Local energies for hard-core bosons on a graph of six sites and eleven bonds

The bonds ⟨ij⟩ are 1–2, 1–3, 1–4, 2–4, 2–5, 3–4, 3–5, 3–6, 4–5, 4–6, 5–6. N bosons, at most one to a site, have H = Σ [V nᵢnⱼ − t(bᵢ†bⱼ + bⱼ†bᵢ)]. Enclose the lowest eigenvalue E₀ for
  (a) N = 4; t = 1; V = 4
  (b) N = 4; t = 1; V = 3
  (c) N = 4; t = 2 on 1–3, 1–4, 2–4, 2–5, 3–5 and 1 elsewhere; V = 3 on 1–3, 2–5, 3–4, 4–5 and −2 elsewhere

Bounds are rounded outwards (lower ones down, upper ones up). Percentages come from the rounded numbers as printed.

(a) No off-diagonal element is positive, so by Perron–Frobenius some ground state is nonnegative and has every symmetry. Up to the site permutation (1 2)(3 5), the amplitudes (with their weights) are ψ₁ on 111100 (2), ψ₂ on 111010 (1), ψ₃ on 111001 (2), ψ₄ on 110101 (1), ψ₅ on 101110 (2), ψ₆ on 101101 (2), ψ₇ on 101011 (2), ψ₈ on 100111 (2), ψ₉ on 001111 (1). The weight w counts the configurations that share an amplitude. H is symmetric for the squared norm Σ wψ², and ⟨H⟩ = Σ wψ(Hψ)/Σ wψ². On the amplitudes, H acts as
  (Hψ)₁ = 19ψ₁ − ψ₂ − ψ₃ − ψ₄ − ψ₅
  (Hψ)₂ = −2ψ₁ + 16ψ₂ − 2ψ₃ − 2ψ₅
  (Hψ)₃ = −ψ₁ − ψ₂ + 11ψ₃ − ψ₄ − ψ₆ − ψ₇ − ψ₈
  (Hψ)₄ = −2ψ₁ − 2ψ₃ + 16ψ₄ − 2ψ₈
  (Hψ)₅ = −ψ₁ − ψ₂ + 19ψ₅ − ψ₆ − ψ₇ − ψ₈
  (Hψ)₆ = −ψ₃ − ψ₅ + 20ψ₆ − ψ₇ − 2ψ₈
  (Hψ)₇ = −ψ₃ − ψ₅ − ψ₆ + 15ψ₇ − ψ₈ − ψ₉
  (Hψ)₈ = −ψ₃ − ψ₄ − ψ₅ − 2ψ₆ − ψ₇ + 16ψ₈ − ψ₉
  (Hψ)₉ = −2ψ₇ − 2ψ₈ + 24ψ₉
The row sums are 15, 10, 5, 10, 14, 15, 10, 9, 20, so E₀ ≥ 5 (Gershgorin).

For any positive ψ, the lowest level is a weighted average of the entry-by-entry ratios Hψ/ψ, as the overlap of ψ with that nonnegative ground state shows. So the least ratio is a lower bound (Barta), while ⟨H⟩ is an upper bound. ψ = (1, 2, 4, 2, 1, 1, 2, 2, 1) gives Hψ = (10, 20, 34, 18, 11, 9, 21, 20, 16), with ratios 10, 10, 8.5, 9, 11, 9, 10.5, 10, 16. The least gives E₀ ≥ 17/2 = 8.5, and ⟨H⟩ = (20 + 40 + 272 + 36 + 22 + 18 + 84 + 80 + 16)/(2 + 4 + 32 + 4 + 2 + 2 + 8 + 8 + 1) = 28/3 ≤ 9.3334.

ψ = (4, 8, 19, 9, 3, 4, 6, 7, 2) gives Hψ = (37, 76, 171, 84, 28, 38, 55, 65, 22), with ratios of about 9.25, 9.5, 9, 9.33, 9.33, 9.5, 9.17, 9.29, 11. The least gives E₀ ≥ 9, and ⟨H⟩ = (296 + 608 + 6498 + 756 + 168 + 304 + 660 + 910 + 44)/(32 + 64 + 722 + 81 + 18 + 32 + 72 + 98 + 4) ≤ 9.1220.

Hence 9 ≤ E₀ ≤ 9.1220, a gap of 4.2% of the trial energy's depth below the best unsymmetrized configuration (at 12). Numerically (uncertified) E₀ ≈ 9.1162, so the lower bound has 95% of the slack.

(b) Now
  (Hψ)₁ = 14ψ₁ − ψ₂ − ψ₃ − ψ₄ − ψ₅
  (Hψ)₂ = −2ψ₁ + 12ψ₂ − 2ψ₃ − 2ψ₅
  (Hψ)₃ = −ψ₁ − ψ₂ + 8ψ₃ − ψ₄ − ψ₆ − ψ₇ − ψ₈
  (Hψ)₄ = −2ψ₁ − 2ψ₃ + 12ψ₄ − 2ψ₈
  (Hψ)₅ = −ψ₁ − ψ₂ + 14ψ₅ − ψ₆ − ψ₇ − ψ₈
  (Hψ)₆ = −ψ₃ − ψ₅ + 15ψ₆ − ψ₇ − 2ψ₈
  (Hψ)₇ = −ψ₃ − ψ₅ − ψ₆ + 11ψ₇ − ψ₈ − ψ₉
  (Hψ)₈ = −ψ₃ − ψ₄ − ψ₅ − 2ψ₆ − ψ₇ + 12ψ₈ − ψ₉
  (Hψ)₉ = −2ψ₇ − 2ψ₈ + 18ψ₉
The row sums are 10, 6, 2, 6, 9, 10, 6, 5, 14, so E₀ ≥ 2.

ψ = (2, 3, 6, 4, 2, 2, 3, 3, 1) gives Hψ = (13, 16, 31, 26, 15, 13, 19, 16, 6), with ratios of about 6.5, 5.33, 5.17, 6.5, 7.5, 6.5, 6.33, 5.33, 6. The least gives E₀ ≥ 31/6 ≥ 5.1666, and ⟨H⟩ = (52 + 48 + 372 + 104 + 60 + 52 + 114 + 96 + 6)/(8 + 9 + 72 + 16 + 8 + 8 + 18 + 18 + 1) = 452/79 ≤ 5.7216.

ψ = (5, 9, 18, 10, 4, 5, 7, 8, 3) gives Hψ = (29, 54, 100, 58, 22, 30, 39, 44, 24), with ratios of about 5.8, 6, 5.56, 5.8, 5.5, 6, 5.57, 5.5, 8. The least gives E₀ ≥ 11/2 = 5.5, and ⟨H⟩ = (290 + 486 + 3600 + 580 + 176 + 300 + 546 + 704 + 72)/(50 + 81 + 648 + 100 + 32 + 50 + 98 + 128 + 9) = 3377/598 ≤ 5.6472.

Hence 5.5 ≤ E₀ ≤ 5.6472, a gap of 4.4% of the trial energy's depth below the best unsymmetrized configuration (at 9). Numerically E₀ ≈ 5.6409, so the lower bound has 96% of the slack.

(c) Now
  (Hψ)₁ = −2ψ₁ − ψ₂ − ψ₃ − ψ₄ − 2ψ₅
  (Hψ)₂ = −2ψ₁ + 2ψ₂ − 2ψ₃ − 4ψ₅
  (Hψ)₃ = −ψ₁ − ψ₂ − 3ψ₃ − ψ₄ − 2ψ₆ − 2ψ₇ − 2ψ₈
  (Hψ)₄ = −2ψ₁ − 2ψ₃ − 8ψ₄ − 4ψ₈
  (Hψ)₅ = −2ψ₁ − 2ψ₂ + 4ψ₅ − ψ₆ − ψ₇ − ψ₈
  (Hψ)₆ = −2ψ₃ − ψ₅ − ψ₇ − 3ψ₈
  (Hψ)₇ = −2ψ₃ − ψ₅ − ψ₆ − 4ψ₇ − ψ₈ − 2ψ₉
  (Hψ)₈ = −2ψ₃ − 2ψ₄ − ψ₅ − 3ψ₆ − ψ₇ − 3ψ₈ − 2ψ₉
  (Hψ)₉ = −4ψ₇ − 4ψ₈ − 2ψ₉
The row sums are −7, −6, −12, −16, −3, −7, −11, −14, −10, so E₀ ≥ −16.

ψ = (2, 1, 3, 6, 1, 2, 3, 4, 3) gives Hψ = (−16, −12, −36, −74, −11, −22, −31, −46, −34), with ratios of about −8, −12, −12, −12.33, −11, −11, −10.33, −11.5, −11.33. The least gives E₀ ≥ −37/3 ≥ −12.3334, and ⟨H⟩ = (−64 − 12 − 216 − 444 − 22 − 88 − 186 − 368 − 102)/(8 + 1 + 18 + 36 + 2 + 8 + 18 + 32 + 9) = −751/66 ≤ −11.3787.

ψ = (4, 3, 9, 20, 3, 6, 8, 12, 9) gives Hψ = (−46, −32, −106, −234, −28, −65, −89, −141, −98), with ratios of about −11.5, −10.67, −11.78, −11.7, −9.33, −10.83, −11.125, −11.75, −10.89. The least gives E₀ ≥ −106/9 ≥ −11.7778, and ⟨H⟩ = (−368 − 96 − 1908 − 4680 − 168 − 780 − 1424 − 3384 − 882)/(32 + 9 + 162 + 400 + 18 + 72 + 128 + 288 + 81) = −1369/119 ≤ −11.5042.

Hence −11.7778 ≤ E₀ ≤ −11.5042, a gap of 7.8% of the trial energy's depth below the best unsymmetrized configuration (at −8). Numerically E₀ ≈ −11.5263, so the lower bound has 92% of the slack.